Bounding H² instead of H: the XYZ model on an open chain of three sites

Each site has a spin ½ with Pauli matrices X, Y, Z, and a string is a product of these. Enclose the lowest eigenvalue E₀ of
  (a) H = X₁X₂ + 4X₂X₃ + 3Y₁Y₂ + 2Y₂Y₃ + 2Z₁Z₂ + 2Z₂Z₃
  (b) H = −X₁X₂ − X₂X₃ − Y₁Y₂ + 3Y₂Y₃ + Z₁Z₂ + Z₂Z₃

Bounds are rounded outwards (lower ones down, upper ones up). Percentages come from the rounded numbers as printed.

(a) A sum Σ aP of mutually anticommuting strings squares to Σ a², so it is at least −√(Σ a²). Splitting the terms into such groups,
  X₁X₂ + 2Z₂Z₃ ≥ −√(1 + 4) = −√5
  2Z₁Z₂ + 2Y₂Y₃ ≥ −√(4 + 4) = −2√2
  3Y₁Y₂ + 4X₂X₃ ≥ −√(9 + 16) = −5
and E₀ ≥ −5 − 2√2 − √5 ≥ −10.0645.

In H², only commuting pairs leave cross terms:
  2(X₁X₂)(4X₂X₃) = 8X₁X₃
  2(X₁X₂)(3Y₁Y₂) = −6Z₁Z₂
  2(X₁X₂)(2Z₁Z₂) = −4Y₁Y₂
  2(4X₂X₃)(2Y₂Y₃) = −16Z₂Z₃
  2(4X₂X₃)(2Z₂Z₃) = −16Y₂Y₃
  2(3Y₁Y₂)(2Y₂Y₃) = 12Y₁Y₃
  2(3Y₁Y₂)(2Z₁Z₂) = −12X₁X₂
  2(2Y₂Y₃)(2Z₂Z₃) = −8X₂X₃
  2(2Z₁Z₂)(2Z₂Z₃) = 8Z₁Z₃
So H² = 38 + 8X₁X₃ − 6Z₁Z₂ − 4Y₁Y₂ − 16Z₂Z₃ − 16Y₂Y₃ + 12Y₁Y₃ − 12X₁X₂ − 8X₂X₃ + 8Z₁Z₃.

Grouping again,
  −12X₁X₂ − 16Z₂Z₃ + 12Y₁Y₃ ≤ √(144 + 256 + 144) = 4√34
  −6Z₁Z₂ + 8X₁X₃ − 16Y₂Y₃ ≤ √(36 + 64 + 256) = 2√89
  −4Y₁Y₂ − 8X₂X₃ + 8Z₁Z₃ ≤ √(16 + 64 + 64) = 12
Thus H² ≤ 50 + 4√34 + 2√89 and E₀ ≥ −9.6017.

For an upper bound, take the state (unnormalized, with Z = 1 on ↑):
  |↑↓↓⟩ − 3|↓↑↓⟩ + 2|↓↓↑⟩ on sites 1, 2 and 3, with ⟨X₁X₂⟩ = ⟨Y₁Y₂⟩ = ⟨Z₁Z₂⟩ = −3/7, ⟨X₂X₃⟩ = ⟨Y₂Y₃⟩ = ⟨Z₂Z₃⟩ = −6/7
This gives ⟨H⟩ = −3/7 + 4·(−6/7) + 3·(−3/7) + 2·(−6/7) + 2·(−3/7) + 2·(−6/7) = −66/7 ≤ −9.4285.

Hence −9.6017 ≤ E₀ ≤ −9.4285, a gap of 1.8% of the trial energy's depth below the spectrum's mean (at 0). Numerically (uncertified) E₀ ≈ −9.4922, so the lower bound has 63% of the slack.

(b) Grouping the terms,
  −X₁X₂ + Z₂Z₃ ≥ −√(1 + 1) = −√2
  Z₁Z₂ + 3Y₂Y₃ ≥ −√(1 + 9) = −√10
  −Y₁Y₂ − X₂X₃ ≥ −√(1 + 1) = −√2
and E₀ ≥ −2√2 − √10 ≥ −5.9908.

The cross terms are
  2(−X₁X₂)(−X₂X₃) = 2X₁X₃
  2(−X₁X₂)(−Y₁Y₂) = −2Z₁Z₂
  2(−X₁X₂)(Z₁Z₂) = 2Y₁Y₂
  2(−X₂X₃)(3Y₂Y₃) = 6Z₂Z₃
  2(−X₂X₃)(Z₂Z₃) = 2Y₂Y₃
  2(−Y₁Y₂)(3Y₂Y₃) = −6Y₁Y₃
  2(−Y₁Y₂)(Z₁Z₂) = 2X₁X₂
  2(3Y₂Y₃)(Z₂Z₃) = −6X₂X₃
  2(Z₁Z₂)(Z₂Z₃) = 2Z₁Z₃
So H² = 14 + 2X₁X₃ − 2Z₁Z₂ + 2Y₁Y₂ + 6Z₂Z₃ + 2Y₂Y₃ − 6Y₁Y₃ + 2X₁X₂ − 6X₂X₃ + 2Z₁Z₃. Shifting H cancels Z₂Z₃ and X₂X₃: (H − 3)² = 23 + 2X₁X₃ − 8Z₁Z₂ + 8Y₁Y₂ + 8X₁X₂ − 16Y₂Y₃ − 6Y₁Y₃ + 2Z₁Z₃.

Grouping again,
  8X₁X₂ + 2Z₁Z₃ − 16Y₂Y₃ ≤ √(64 + 4 + 256) = 18
  −8Z₁Z₂ − 6Y₁Y₃ ≤ √(64 + 36) = 10
  8Y₁Y₂ + 2X₁X₃ ≤ √(64 + 4) = 2√17
Thus (H − 3)² ≤ 51 + 2√17 and E₀ ≥ −4.6972.

For an upper bound, take the state:
  4|↑↑↑⟩ + 2|↑↑↓⟩ − 5|↑↓↑⟩ + 6|↑↓↓⟩ − 5|↓↑↑⟩ + 7|↓↑↓⟩ − 3|↓↓↑⟩ − 3|↓↓↓⟩ on sites 1, 2 and 3, with ⟨X₁X₂⟩ = 98/173, ⟨Y₁Y₂⟩ = 170/173, ⟨Z₁Z₂⟩ = −97/173, ⟨X₂X₃⟩ = 16/173, ⟨Y₂Y₃⟩ = −140/173, ⟨Z₂Z₃⟩ = −1/173
This gives ⟨H⟩ = −98/173 − 16/173 − 170/173 + 3·(−140/173) − 97/173 − 1/173 = −802/173 ≤ −4.6358.

Hence −4.6972 ≤ E₀ ≤ −4.6358, a gap of 1.3% of the trial energy's depth below the spectrum's mean (at 0). Numerically E₀ ≈ −4.6468, so the lower bound has 82% of the slack.